A strict-correlation bound on the ground state of three electrons hopping on 9 sites in a row

A finite lattice model has three spin-½ electrons, at most two per site. The sites are at A 0, B 1, C 2, D 3, E 4, F 5, G 6, H 7, J 8. The screened pair energy 120 exp(−r/5)/r is rounded to w = 98, 40, 22, 13, 9, 6, 4, 3 at distances r = 1, 2, 3, 4, 5, 6, 7, 8. A pair on one site has w = 150. An attraction −w to each of C, F and J (−150 on the site itself) gives the rounded site energies v = A −52, B −115, C −178, D −147, E −151, F −194, G −151, H −147, J −178. With n_i counting the particles on site i, the Hamiltonian is Ĥ = T + Σ v_i n_i + W, where W is the total repulsion and T hops with amplitude −t = −5 along the bonds AB, BC, CD, DE, EF, FG, GH, HJ. E₀ is its lowest eigenvalue.

Bounds are rounded outwards (lower ones down, upper ones up). Gaps come from the printed numbers.

The pair energies are
    A   B   C   D   E   F   G   H   J
A 150  98  40  22  13   9   6   4   3
B     150  98  40  22  13   9   6   4
C         150  98  40  22  13   9   6
D             150  98  40  22  13   9
E                 150  98  40  22  13
F                     150  98  40  22
G                         150  98  40
H                             150  98
J                                 150

Upper bounds. Without hopping, the best configuration (list of occupied sites) is CFJ, with repulsion 22 + 6 + 22 = 50 and site energy −550, so E₀ ≤ −500. A trial vector from diagonalizing 324 states of least |S_z| gives E₀ ≤ −502.372, with ⟨n⟩ = A 2×10⁻⁵, B 0.01, C 0.98, D 0.01, E 0.01, F 0.98, G 0.01, H 0.01, J 0.99. Gaps are relative to the 2.372 that hopping gains.

Lower bounds. For any potential u, Ĥ = (T + Σ (v_i + u_i) n_i) + (W − Σ u_i n_i). The first part describes free fermions, and is at least the sum of its lowest filled levels, which are rounded down here. The second is classical, and is at least its minimum over the 156 configurations.
1. Take u = 0. The filled levels sum to −2·195.147 − 179.189 = −569.483. The classical minimum is 29, at AEJ. So E₀ ≥ −540.483 (gap 1607%).
2. Take u = −v, which leaves bare hopping. The filled levels sum to −2·9.511 − 8.091 = −27.113. The classical minimum is 50 − 550 = −500, at CFJ. So E₀ ≥ −527.113 (gap 1043%).
3. Take the mean field of the trial occupations, Σ_{j≠i} w_ij ⟨n_j⟩ + 75⟨n_i⟩, rounded and shifted: u = (0, 62, 52, 95, 99, 68, 99, 95, 51). The filled levels sum to −2·127.335 − 126.697 = −381.367. The classical minimum is 50 − 256 = −206, at BEH. So E₀ ≥ −587.367 (gap 3583%).
4. Maximize over u, which is Kohn–Sham theory with the strictly correlated functional, and round: u = (0, 11, 30.94, 47.44, 50.45, 46.9, 51.4, 46.76, 30.37). The filled levels sum to −2·148.228 − 148.154 = −444.610. The classical minimum is 39 − 97.21 = −58.21, at AEH (tied with BEH, CFJ and DGJ). So E₀ ≥ −502.820 (gap 19%).

Before u is rounded, mixtures of the free ground states and of the classical minima share one density, A ≈0, B 0.01, C 0.98, D 0.01, E 0.01, F 0.98, G 0.01, H 0.01, J 0.99 (uncertified). The gap of 0.448 has two sources: the trial vector lies 0.194 above step 4's sum of levels and 0.254 above its classical minimum. Six of the vector's likeliest configurations are
configuration | repulsion W | Σu | W − Σu above its minimum | probability
CFJ | 22 + 6 + 22 = 50 | 108.21 | 0 | 0.956
CFH | 22 + 9 + 40 = 71 | 124.6 | 4.61 | 0.0087
BFJ | 13 + 4 + 22 = 39 | 88.27 | 8.94 | 0.0086
CEJ | 40 + 6 + 13 = 59 | 111.76 | 5.45 | 0.0086
DFJ | 40 + 9 + 22 = 71 | 124.71 | 4.5 | 0.0086
CGJ | 13 + 6 + 40 = 59 | 112.71 | 4.5 | 0.0086

Changing the hopping, with u optimized anew and each gap relative to that hopping's gain:
t | E₀ ≥, with u = 0 | E₀ ≥, best u | E₀ ≤ | gap
2 | −537.6 | −500.441 | −500.383 | 15%
5 | −540.5 | −502.820 | −502.372 | 19%
20 | −583.9 | −542.30 | −532.92 | 28%
50 | −726.3 | −679.25 | −647.90 | 21%
200 | −1525.1 | −1477.38 | −1423.35 | 5.9%